A sum of squares for free fermions on a graph of seven sites and seven bonds

The c are fermion operators, and n = c†c. There are N particles. Enclose the lowest eigenvalue E₀ of
  (a) H = −n₂ − n₃ + n₄ − n₇ − (c†₁c₂ + 3c†₁c₃ + 3c†₂c₄ + 3c†₃c₅ + c†₄c₆ + 3c†₄c₇ + c†₅c₇ + h.c.); N = 2
  (b) H = n₂ + n₄ − n₆ + n₇ − (c†₁c₂ + c†₁c₃ + c†₂c₄ + c†₃c₅ + c†₄c₆ + c†₄c₇ + c†₅c₇ + h.c.); N = 4

Bounds are rounded outwards (lower ones down, upper ones up). Unless stated otherwise, percentages come from the rounded numbers as printed.

(a) The aim is to write the energy as a constant plus squares A†A, whose means cannot be negative. H is unchanged by complex conjugation and the site permutation (1 5)(2 7). Average the ground state over the group that these generate, and write ≃ between operators that then have equal means. Then H ≃ −2n₂ − n₃ + n₄ − 4c†₁c₂ − 12c†₁c₃ − 12c†₂c₄ − 2c†₄c₆. Take
  A₁ = 9c₁ + c₂ − 6c₃ − 3c₄ + c₇
    A₁†A₁ = 81n₁ + n₂ + 36n₃ + 9n₄ + n₇ + (9c†₁c₂ − 54c†₁c₃ − 27c†₁c₄ + 9c†₁c₇ − 6c†₂c₃ − 3c†₂c₄ + c†₂c₇ + 18c†₃c₄ − 6c†₃c₇ − 3c†₄c₇ + h.c.) ≃ 81n₁ + 2n₂ + 36n₃ + 9n₄ + 18c†₁c₂ − 108c†₁c₃ − 54c†₁c₄ + 18c†₁c₇ − 24c†₂c₃ − 12c†₂c₄ + 2c†₂c₇ + 36c†₃c₄
  A₂ = 5c₁ − 12c₂ − 3c₃ + 10c₄ + c₅
    A₂†A₂ = 25n₁ + 144n₂ + 9n₃ + 100n₄ + n₅ − (60c†₁c₂ + 15c†₁c₃ − 50c†₁c₄ − 5c†₁c₅ − 36c†₂c₃ + 120c†₂c₄ + 12c†₂c₅ + 30c†₃c₄ + 3c†₃c₅ − 10c†₄c₅ + h.c.) ≃ 26n₁ + 144n₂ + 9n₃ + 100n₄ − 120c†₁c₂ − 36c†₁c₃ + 120c†₁c₄ + 10c†₁c₅ − 24c†₁c₇ + 72c†₂c₃ − 240c†₂c₄ − 60c†₃c₄
  A₃ = c₄ − 4c₆
    A₃†A₃ = n₄ + 16n₆ − (4c†₄c₆ + h.c.) ≃ n₄ + 16n₆ − 8c†₄c₆
  A₄ = c†₁ + c†₂ + 2c†₃ + c†₄ + c†₅ + c†₇
    A₄†A₄ = 9 − n₁ − n₂ − 4n₃ − n₄ − n₅ − n₇ − (c†₁c₂ + 2c†₁c₃ + c†₁c₄ + c†₁c₅ + c†₁c₇ + 2c†₂c₃ + c†₂c₄ + c†₂c₅ + c†₂c₇ + 2c†₃c₄ + 2c†₃c₅ + 2c†₃c₇ + c†₄c₅ + c†₄c₇ + c†₅c₇ + h.c.) ≃ 9 − 2n₁ − 2n₂ − 4n₃ − n₄ − 4c†₁c₂ − 8c†₁c₃ − 4c†₁c₄ − 2c†₁c₅ − 4c†₁c₇ − 8c†₂c₃ − 4c†₂c₄ − 2c†₂c₇ − 4c†₃c₄
  (Σn − 2) ≃ −2 + 2n₁ + 2n₂ + n₃ + n₄ + n₆, whose mean is 0
Let W = 2A₁†A₁ + A₂†A₂ + 6A₃†A₃ + 3A₄†A₄ − 95(Σn − 2), and compare it with the energy term by term:
operator | coefficient in W | in 24H
c†₁c₂ | 2·18 − 120 + 3·(−4) = −96 | −96
c†₁c₃ | 2·(−108) − 36 + 3·(−8) = −276 | −288
c†₂c₄ | 2·(−12) − 240 + 3·(−4) = −276 | −288
c†₄c₆ | 6·(−8) = −48 | −48
n₂ | 2·2 + 144 + 3·(−2) − 95·2 = −48 | −48
n₃ | 2·36 + 9 + 3·(−4) − 95 = −26 | −24
n₄ | 2·9 + 100 + 6 + 3·(−1) − 95 = 26 | 24
n₁ | 2·81 + 26 + 3·(−2) − 95·2 = −8 | 0
c†₁c₄ | 2·(−54) + 120 + 3·(−4) = 0 | 0
c†₁c₇ | 2·18 − 24 + 3·(−4) = 0 | 0
c†₂c₃ | 2·(−24) + 72 + 3·(−8) = 0 | 0
c†₂c₇ | 2·2 + 3·(−2) = −2 | 0
c†₃c₄ | 2·36 − 60 + 3·(−4) = 0 | 0
c†₁c₅ | 10 + 3·(−2) = 4 | 0
n₆ | 6·16 − 95 = 1 | 0
1 | 3·9 − 95·(−2) = 217 | 0
So 24H ≃ W − 217 + 8n₁ + 2n₃ − 2n₄ − n₆ − 12c†₁c₃ − 4c†₁c₅ − 12c†₂c₄ + 2c†₂c₇. As ⟨W⟩ ≥ 0 and products of n's have means in [0, 1] and the other terms in [−½, ½], E₀ ≥ (−217 − 2 − 1 − 6 − 2 − 6 − 1)/24 = −235/24 ≥ −9.7917.

For an upper bound, take the product (unnormalized; a ket lists its sites' occupations, and its own creation operators stand in the order of those sites):
  2|100⟩ + 3|010⟩ + 2|001⟩ on sites 1, 3 and 5, with ⟨c†₁c₃⟩ = ⟨c†₃c₅⟩ = 6/17, ⟨n₃⟩ = 9/17
  5|1000⟩ + 6|0100⟩ + |0010⟩ + 5|0001⟩ on sites 2, 4, 6 and 7, with ⟨c†₂c₄⟩ = ⟨c†₄c₇⟩ = 10/29, ⟨c†₄c₆⟩ = 2/29, ⟨n₂⟩ = ⟨n₇⟩ = 25/87, ⟨n₄⟩ = 12/29
The blocks are created one after another. Between two of them, hopping has mean 0, and densities are independent. This gives −12·(6/17) − 12·(10/29) − 2·(2/29) = −4196/493 from the hopping and −2·(25/87) − 9/17 + 12/29 = −1021/1479 from the site terms. So ⟨H⟩ ≤ −9.2014.

Hence −9.7917 ≤ E₀ ≤ −9.2014, a gap of 6.9% of the energy that the trial state gains by hopping (8.511). Numerically (uncertified) E₀ ≈ −9.2805, so the lower bound has 87% of the slack. Of the unrounded lower bound's slack in the ground state, in shares rounded to add up, the squares in turn hold 1%, under 1%, under 1%, 5%, and the leftover terms 94%.

(b) Average as before. Then H ≃ 2n₂ + n₄ − n₆ − 4c†₁c₂ − 4c†₁c₃ − 4c†₂c₄ − 2c†₄c₆. Take
  A₁ = 2c₁ + 3c₂ − 6c₃ + c₄ + 10c₅ − 10c₇
    A₁†A₁ = 4n₁ + 9n₂ + 36n₃ + n₄ + 100n₅ + 100n₇ + (6c†₁c₂ − 12c†₁c₃ + 2c†₁c₄ + 20c†₁c₅ − 20c†₁c₇ − 18c†₂c₃ + 3c†₂c₄ + 30c†₂c₅ − 30c†₂c₇ − 6c†₃c₄ − 60c†₃c₅ + 60c†₃c₇ + 10c†₄c₅ − 10c†₄c₇ − 100c†₅c₇ + h.c.) ≃ 104n₁ + 109n₂ + 36n₃ + n₄ − 188c†₁c₂ − 144c†₁c₃ + 24c†₁c₄ + 40c†₁c₅ + 20c†₁c₇ + 84c†₂c₃ − 14c†₂c₄ − 60c†₂c₇ − 12c†₃c₄
  A₂ = 4c₂ − c₃ − 7c₄ + 2c₆ + 4c₇
    A₂†A₂ = 16n₂ + n₃ + 49n₄ + 4n₆ + 16n₇ − (4c†₂c₃ + 28c†₂c₄ − 8c†₂c₆ − 16c†₂c₇ − 7c†₃c₄ + 2c†₃c₆ + 4c†₃c₇ + 14c†₄c₆ + 28c†₄c₇ − 8c†₆c₇ + h.c.) ≃ 32n₂ + n₃ + 49n₄ + 4n₆ − 16c†₂c₃ − 112c†₂c₄ + 32c†₂c₆ + 32c†₂c₇ + 14c†₃c₄ − 4c†₃c₆ − 28c†₄c₆
  A₃ = c†₂ + 3c†₄ + 5c†₆ + c†₇
    A₃†A₃ = 36 − n₂ − 9n₄ − 25n₆ − n₇ − (3c†₂c₄ + 5c†₂c₆ + c†₂c₇ + 15c†₄c₆ + 3c†₄c₇ + 5c†₆c₇ + h.c.) ≃ 36 − 2n₂ − 9n₄ − 25n₆ − 12c†₂c₄ − 20c†₂c₆ − 2c†₂c₇ − 30c†₄c₆
  A₄ = 2c†₁ + 6c†₃ + c†₄ + 10c†₅ + 5c†₇
    A₄†A₄ = 166 − 4n₁ − 36n₃ − n₄ − 100n₅ − 25n₇ − (12c†₁c₃ + 2c†₁c₄ + 20c†₁c₅ + 10c†₁c₇ + 6c†₃c₄ + 60c†₃c₅ + 30c†₃c₇ + 10c†₄c₅ + 5c†₄c₇ + 50c†₅c₇ + h.c.) ≃ 166 − 104n₁ − 25n₂ − 36n₃ − n₄ − 100c†₁c₂ − 144c†₁c₃ − 24c†₁c₄ − 40c†₁c₅ − 20c†₁c₇ − 60c†₂c₃ − 10c†₂c₄ − 12c†₃c₄
  (Σn − 4) ≃ −4 + 2n₁ + 2n₂ + n₃ + n₄ + n₆, whose mean is 0
Let W = A₁†A₁ + 2A₂†A₂ + 3A₃†A₃ + A₄†A₄ + (Σn − 4):
operator | in W | in 72H
c†₁c₂ | −188 − 100 = −288 | −288
c†₁c₃ | −144 − 144 = −288 | −288
c†₂c₄ | −14 + 2·(−112) + 3·(−12) − 10 = −284 | −288
c†₄c₆ | 2·(−28) + 3·(−30) = −146 | −144
n₂ | 109 + 2·32 + 3·(−2) − 25 + 2 = 144 | 144
n₄ | 1 + 2·49 + 3·(−9) − 1 + 1 = 72 | 72
n₆ | 2·4 + 3·(−25) + 1 = −66 | −72
n₁ | 104 − 104 + 2 = 2 | 0
c†₁c₄ | 24 − 24 = 0 | 0
c†₁c₅ | 40 − 40 = 0 | 0
c†₁c₇ | 20 − 20 = 0 | 0
c†₂c₃ | 84 + 2·(−16) − 60 = −8 | 0
c†₂c₇ | −60 + 2·32 + 3·(−2) = −2 | 0
n₃ | 36 + 2 − 36 + 1 = 3 | 0
c†₃c₄ | −12 + 2·14 − 12 = 4 | 0
c†₂c₆ | 2·32 + 3·(−20) = 4 | 0
c†₃c₆ | 2·(−4) = −8 | 0
1 | 3·36 + 166 − 4 = 270 | 0
So 72H ≃ W − 270 − 2n₁ − 3n₃ − 6n₆ + 8c†₂c₃ − 4c†₂c₄ − 4c†₂c₆ + 2c†₂c₇ − 4c†₃c₄ + 8c†₃c₆ + 2c†₄c₆. Thus E₀ ≥ (−270 − 2 − 3 − 6 − 4 − 2 − 2 − 1 − 2 − 4 − 1)/72 = −33/8 = −4.125.

For an upper bound, take the product:
  |1100⟩ − 3|1010⟩ − 4|1001⟩ − 2|0110⟩ − 2|0101⟩ − 2|0011⟩ on sites 1, 2, 3 and 5, with ⟨c†₁c₂⟩ = 7/19, ⟨c†₁c₃⟩ = 5/19, ⟨c†₃c₅⟩ = 8/19, ⟨n₂⟩ = 9/38
  3|110⟩ − |101⟩ − 3|011⟩ on sites 4, 6 and 7, with ⟨c†₄c₆⟩ = 3/19, ⟨c†₄c₇⟩ = 9/19, ⟨n₄⟩ = ⟨n₇⟩ = 10/19, ⟨n₆⟩ = 18/19
This gives −2·(7/19) − 2·(5/19) − 2·(8/19) − 2·(3/19) − 2·(9/19) = −64/19 from the hopping and 9/38 + 2·(10/19) − 18/19 = 13/38 from the site terms. So ⟨H⟩ = −115/38 ≤ −3.0263.

Hence −4.125 ≤ E₀ ≤ −3.0263, a gap of 33% of the energy that the trial state gains by hopping (3.368). Numerically E₀ ≈ −3.8235, so the upper bound has 73% of the slack. The squares hold 4%, 1%, 2%, 6%, and the leftover terms 87%.